# Squares built from the electrons' equations of motion: the π electrons of the singlet [C]1C=NN=N1 with its C2–H bond stretched to 1.80 Å

The singlet C₂HN₃ (SMILES [C]1C=NN=N1, with its heavy atoms numbered from the left), with its C2–H bond stretched from 1.06 to 1.80 Å. Bond lengths in Å: C1–C2 1.36; C2–N3 1.32; N4–N5, C1–N5 1.29. We keep 6 electrons in 5 atom-centred combinations of RHF/6-31G orbitals, and freeze the other 28. They are 1 = p(C1), 2 = p(C2), 3 = p(N3), 4 = p(N4), 5 = p(N5). Only the Coulomb integrals (pp|qq) are kept, and the mean field of the others is included in h. Off-diagonal elements of h that are smaller than 20 millihartree are dropped.

H = Σ h_pq E_pq + ½ Σ (pq|rs) (E_pq E_rs − δ_qr E_ps), where E_pq = a†_p↑ a_q↑ + a†_p↓ a_q↓. It is defined by these rounded integrals, in units of 10 millihartree, with h_pq = h_qp and (pq|rs) = (qp|rs) = (rs|pq). Any others are zero.
h11 = −206, h22 = −186, h33 = −204, h44 = −211, h55 = −208, h12 = −15, h14 = −2, h15 = −16, h23 = −15, h25 = 2, h34 = −13, h45 = −15
(11|11) = 65, (11|22) = 33, (11|33) = 24, (11|44) = 25, (11|55) = 35, (22|22) = 64, (22|33) = 34, (22|44) = 22, (22|55) = 21, (33|33) = 74, (33|44) = 34, (33|55) = 22, (44|44) = 73, (44|55) = 36, (55|55) = 75

Proved bounds are rounded outwards, and the gaps between them come from the printed numbers. Means, estimates and other approximate numbers below are rounded one at a time, so a list of them can miss its exact total in the last digit, and one that shows as zero may just be small. The bounds and gains that are used to compare choices come from unrounded coefficients, so a proof with rounded ones can differ from them. Choices that are combined are tuned again together, so their gains do not simply add.

The aim is to bound the lowest energy E of 6 electrons from below, with one pair of squares for each spin orbital. Write a1 = a_1↑, s1↓ = 2 a†_1↓ a_1↓ − 1, z1 = E_11 − 1, T12 = E_12 + E_21 and |A|² = A†A. In these terms,
H = −729 − 56.5 z1 − 44 z2 − 53 z3 − 57.5 z4 − 56.5 z5 − 15 T12 − 2 T14 − 16 T15 − 15 T23 + 2 T25 − 13 T34 − 15 T45 + 32.5 z1² + 32 z2² + 37 z3² + 36.5 z4² + 37.5 z5² + 33 z1 z2 + 24 z1 z3 + 25 z1 z4 + 35 z1 z5 + 34 z2 z3 + 22 z2 z4 + 21 z2 z5 + 34 z3 z4 + 22 z3 z5 + 36 z4 z5

## A trial state

For an upper bound use a Gutzwiller state ψ. Start from the determinant with these molecular orbitals, given as unnormalized combinations of orbitals 1 to 5:
two electrons in each of (20, 10, −2, −3, 10), (−1, −6, 5, 20, 15) and (0, 14, 20, 5, −7)
Expand it in occupations of the original orbitals, and multiply each term by g_p for every doubly occupied p, with g = (0.75, 0.7, 0.6, 0.65, 0.65).
Summing exactly over its determinants gives, after rounding,
⟨z⟩ ≈ (0.34, 0.08, 0.19, 0.25, 0.14), with the variances (0.36, 0.38, 0.34, 0.35, 0.36)
⟨T12⟩ ≈ 1.22, ⟨T14⟩ ≈ −0.50, ⟨T15⟩ ≈ 1.18, ⟨T23⟩ ≈ 1.29, ⟨T25⟩ ≈ −0.54, ⟨T34⟩ ≈ 1.15, ⟨T45⟩ ≈ 1.26
and E ≤ −821.21.

## The squares

The commutator [a_p, H] is a sum of hops h_pq a_q, plus a_p times the potential of the other electrons. Take an operator of that form, with adjustable coefficients:
B_p = (φ_p + Δ_p s_p↓) a_p + Σ f_pq a_q, with φ_p = v_p + Σ Λ_pq z_q, and both sums over q ≠ p.
If B_p were exactly [a_p, H − μN], and removing an electron from p and adding one to it each cost a sharp energy w, measured from the chemical potential μ, then w a_p + B_p and w a_p† − B_p† would both annihilate the ground state. Scaling w and B_p together only changes the weight of their squares, so our w needn't be that energy. So let G_p be (|w a_p + B_p|² + |w a_p† − B_p†|²)/4w, plus the same with the spins exchanged. Its terms with six fermion operators cancel, and expanding gives
G_p = w/2 + ½ Σ f_pq (1 − Λ_pq/2w) T_pq + Δ_p (2 z_p² − 1) + (1 + Δ_p/w) φ_p z_p + (Σ f_pq² + Δ_p² + φ_p²)/2w ≥ 0.
We allow an f_pq only where h_pq isn't zero. Then f_pq + f_qp ≈ 2 h_pq would pay for a whole hop, though it is usually best to pay for only part. Each Δ_p takes 2 Δ_p z_p² out of the repulsion, and the constant is least when w² ≈ Σ f_pq² + Δ_p² + v_p². Whatever hopping is left over can still be bounded by filling levels, and whatever repulsion is left over can be dropped, so long as it stays positive.

## Using only each orbital's own repulsion

Begin with every Λ = 0. For charges that add up to zero, the repulsion is at least about 13.0 Σ z², so equal Δ could be at most about 6.5. Tuning all the coefficients numerically, and keeping the best of five attempts after rounding, gives
w1 = 16.2, B1 = (−5.4 + 5.7 s1↓) a1 − 10.7 a2 + 2.3 a4 − 9.9 a5
w2 = 19.7, B2 = (−2.1 + 6.4 s2↓) a2 − 12.9 a1 − 12.5 a3 + 4.5 a5
w3 = 18.1, B3 = (−6.4 + 7.7 s3↓) a3 − 11.5 a2 − 11 a4
w4 = 17.7, B4 = (−6.9 + 7.6 s4↓) a4 + 2.5 a1 − 10.8 a3 − 10.8 a5
w5 = 18.4, B5 = (−3.9 + 8 s5↓) a5 − 11.2 a1 + 4.2 a2 − 11.2 a4

Expanded and rounded, without the terms that round to zero, these give
G1 ≈ 11 − 7.3 z1 − 5.4 T12 + 1.2 T14 − 5 T15 + 11.4 z1²
G2 ≈ 13.3 − 2.8 z2 − 6.5 T12 − 6.3 T23 + 2.3 T25 + 12.8 z2²
G3 ≈ 11.1 − 9.1 z3 − 5.8 T23 − 5.5 T34 + 15.4 z3²
G4 ≈ 11 − 9.9 z4 + 1.3 T14 − 5.4 T34 − 5.4 T45 + 15.2 z4²
G5 ≈ 10.6 − 5.6 z5 − 5.6 T15 + 2.1 T25 − 5.6 T45 + 16 z5²

What the unrounded G leave is
H − Σ G ≈ −786.1 − 49.2 z1 − 41.2 z2 − 43.9 z3 − 47.6 z4 − 50.9 z5 − 3.2 T12 − 4.4 T14 − 5.5 T15 − 3 T23 − 2.4 T25 − 2.1 T34 − 4 T45 + 21.1 z1² + 19.2 z2² + 21.6 z3² + 21.3 z4² + 21.5 z5² + 33 z1 z2 + 24 z1 z3 + 25 z1 z4 + 35 z1 z5 + 34 z2 z3 + 22 z2 z4 + 21 z2 z5 + 34 z3 z4 + 22 z3 z5 + 36 z4 z5
Exact elimination shows that its quadratic part W(z), before rounding, is nonnegative for charges that add up to zero, so we can drop the square W(z − m), with the tuned centre m = (0.13, 0.17, 0.21, 0.25, 0.24), which has the same sum as z. With the unrounded coefficients, that leaves a constant of at least −725.55 and a matrix of terms in the E_pq whose eigenvalues, rounded down, are −27.88, −14.77, −13.12, −13.04 and −7.53. Filling the lowest gives E ≥ −725.55 − 2·27.88 − 2·14.77 − 2·13.12 = −837.09.

The lower bound is at most 15.88 below the upper bound. Evaluating each nonnegative part in ψ shows where that slack lies.

| part | slack |
| --- | --- |
| G1 | 1.07 |
| G2 | 0.85 |
| G3 | 1.45 |
| G4 | 1.13 |
| G5 | 1.15 |
| the dropped square W(z − m) | 8.95 |
| the one-electron part, above its minimum | 1.29 |
| rounding of the total and of the rows above | −0.01 |

## Adding the other orbitals' charges

The Δ are limited by the patterns of charges on which W nearly vanishes, and it is smallest on about (0.2, 0.5, −0.9, 1.0, −0.8). These squares make each charge fluctuate, but say nothing about how different charges are correlated, so the bound acts as if they fluctuated together in the cheapest way. A term Λ_pq lets G_p limit the covariance of z_p and z_q, so it should help most where the covariance that the bound assumes is furthest from that in ψ. The table has every pair. The last column is the gain from allowing that pair's two Λ (computed, allowing several squares for each orbital, and not proved).

| pair | covariance that the bound assumes | in ψ | gain |
| --- | --- | --- | --- |
| 1–2 | −0.26 | −0.15 | 0.85 |
| 1–3 | 0.11 | −0.03 | 0.18 |
| 1–4 | 0.07 | −0.04 | 0.10 |
| 1–5 | −0.22 | −0.14 | 0.53 |
| 2–3 | −0.25 | −0.15 | 0.77 |
| 2–4 | 0.09 | −0.04 | 0.11 |
| 2–5 | 0.09 | −0.04 | 0.14 |
| 3–4 | −0.21 | −0.12 | 0.45 |
| 3–5 | 0.08 | −0.04 | 0.09 |
| 4–5 | −0.22 | −0.15 | 0.87 |

A pair can help with others though not alone, so we start from all those in the table, and leave out each in turn, smallest gain first, if 90% of their combined gain remains. With several squares still allowed, all the pairs in the table would together gain about 4.63, and 1–2, 1–5, 2–3, 3–4 and 4–5 alone give 4.62 of that. Tuning again as before, with just one G for each orbital, gives
w1 = 20.1, B1 = (−8 + 9.5 s1↓ + 3.5 z2 + 3.4 z5) a1 − 11.8 a2 + 1.9 a4 − 10.8 a5
w2 = 25.3, B2 = (−4.8 + 10.7 s2↓ + 3.8 z1 + 4.4 z3) a2 − 15 a1 − 14.6 a3 + 4.8 a5
w3 = 24.8, B3 = (−11 + 12.7 s3↓ + 4.8 z2 + 4.2 z4) a3 − 14.2 a2 − 13 a4
w4 = 21.8, B4 = (−10.8 + 12 s4↓ + 3.6 z3 + 4 z5) a4 + 2.1 a1 − 11.5 a3 − 11.7 a5
w5 = 24, B5 = (−8.1 + 13 s5↓ + 4.3 z1 + 5 z4) a5 − 12.8 a1 + 4.6 a2 − 12.7 a4

Expanded and rounded, without the terms that round to zero, these give
G1 ≈ 10.8 − 11.8 z1 − 1.4 z2 − 1.4 z5 − 5.4 T12 + T14 − 4.9 T15 + 19 z1² + 0.3 z2² + 0.3 z5² + 5.2 z1 z2 + 5 z1 z5 + 0.6 z2 z5
G2 ≈ 13.8 − 0.7 z1 − 6.8 z2 − 0.8 z3 − 6.9 T12 − 6.7 T23 + 2.4 T25 + 0.3 z1² + 21.4 z2² + 0.4 z3² + 5.4 z1 z2 + 0.7 z1 z3 + 6.3 z2 z3
G3 ≈ 12.9 − 2.1 z2 − 16.6 z3 − 1.9 z4 − 6.4 T23 − 5.9 T34 + 0.5 z2² + 25.4 z3² + 0.4 z4² + 7.3 z2 z3 + 0.8 z2 z4 + 6.4 z3 z4
G4 ≈ 11.2 − 1.8 z3 − 16.7 z4 − 2 z5 + 1.1 T14 − 5.3 T34 − 5.3 T45 + 0.3 z3² + 24 z4² + 0.4 z5² + 5.6 z3 z4 + 0.7 z3 z5 + 6.2 z4 z5
G5 ≈ 11.1 − 1.5 z1 − 1.7 z4 − 12.5 z5 − 5.8 T15 + 2.3 T25 − 5.7 T45 + 0.4 z1² + 0.5 z4² + 26 z5² + 0.9 z1 z4 + 6.6 z1 z5 + 7.7 z4 z5

What the unrounded G leave is
H − Σ G ≈ −788.7 − 42.5 z1 − 33.6 z2 − 33.7 z3 − 37.2 z4 − 40.7 z5 − 2.7 T12 − 4 T14 − 5.2 T15 − 1.9 T23 − 2.7 T25 − 1.8 T34 − 4 T45 + 12.8 z1² + 9.8 z2² + 10.9 z3² + 11.6 z4² + 10.8 z5² + 22.4 z1 z2 + 23.3 z1 z3 + 24.1 z1 z4 + 23.4 z1 z5 + 20.5 z2 z3 + 21.2 z2 z4 + 20.4 z2 z5 + 22.1 z3 z4 + 21.3 z3 z5 + 22.1 z4 z5
Exact elimination shows that its quadratic part W(z), before rounding, is nonnegative for charges that add up to zero, so we can drop the square W(z − m), with the tuned centre m = (0.01, 0.22, 0.18, 0.09, 0.5), which has the same sum as z. With the unrounded coefficients, that leaves a constant of at least −719.86 and a matrix of terms in the E_pq whose eigenvalues, rounded down, are −28.09, −14.12, −14.06, −14.06 and −9.19. Filling the lowest gives E ≥ −719.86 − 2·28.09 − 2·14.12 − 2·14.06 = −832.4.

The lower bound is at most 11.19 below the upper bound. Evaluating each nonnegative part in ψ shows where that slack lies.

| part | slack |
| --- | --- |
| G1 | 1.89 |
| G2 | 1.46 |
| G3 | 2.38 |
| G4 | 2.05 |
| G5 | 2.02 |
| the dropped square W(z − m) | 0.34 |
| the one-electron part, above its minimum | 1.05 |

## Result

So −832.40 ≤ E ≤ −821.21 is proved for this Hamiltonian. The window is 11.19 wide (about 112 millihartree). Diagonalizing in floating point gives E ≈ −822.29, which isn't part of the proof.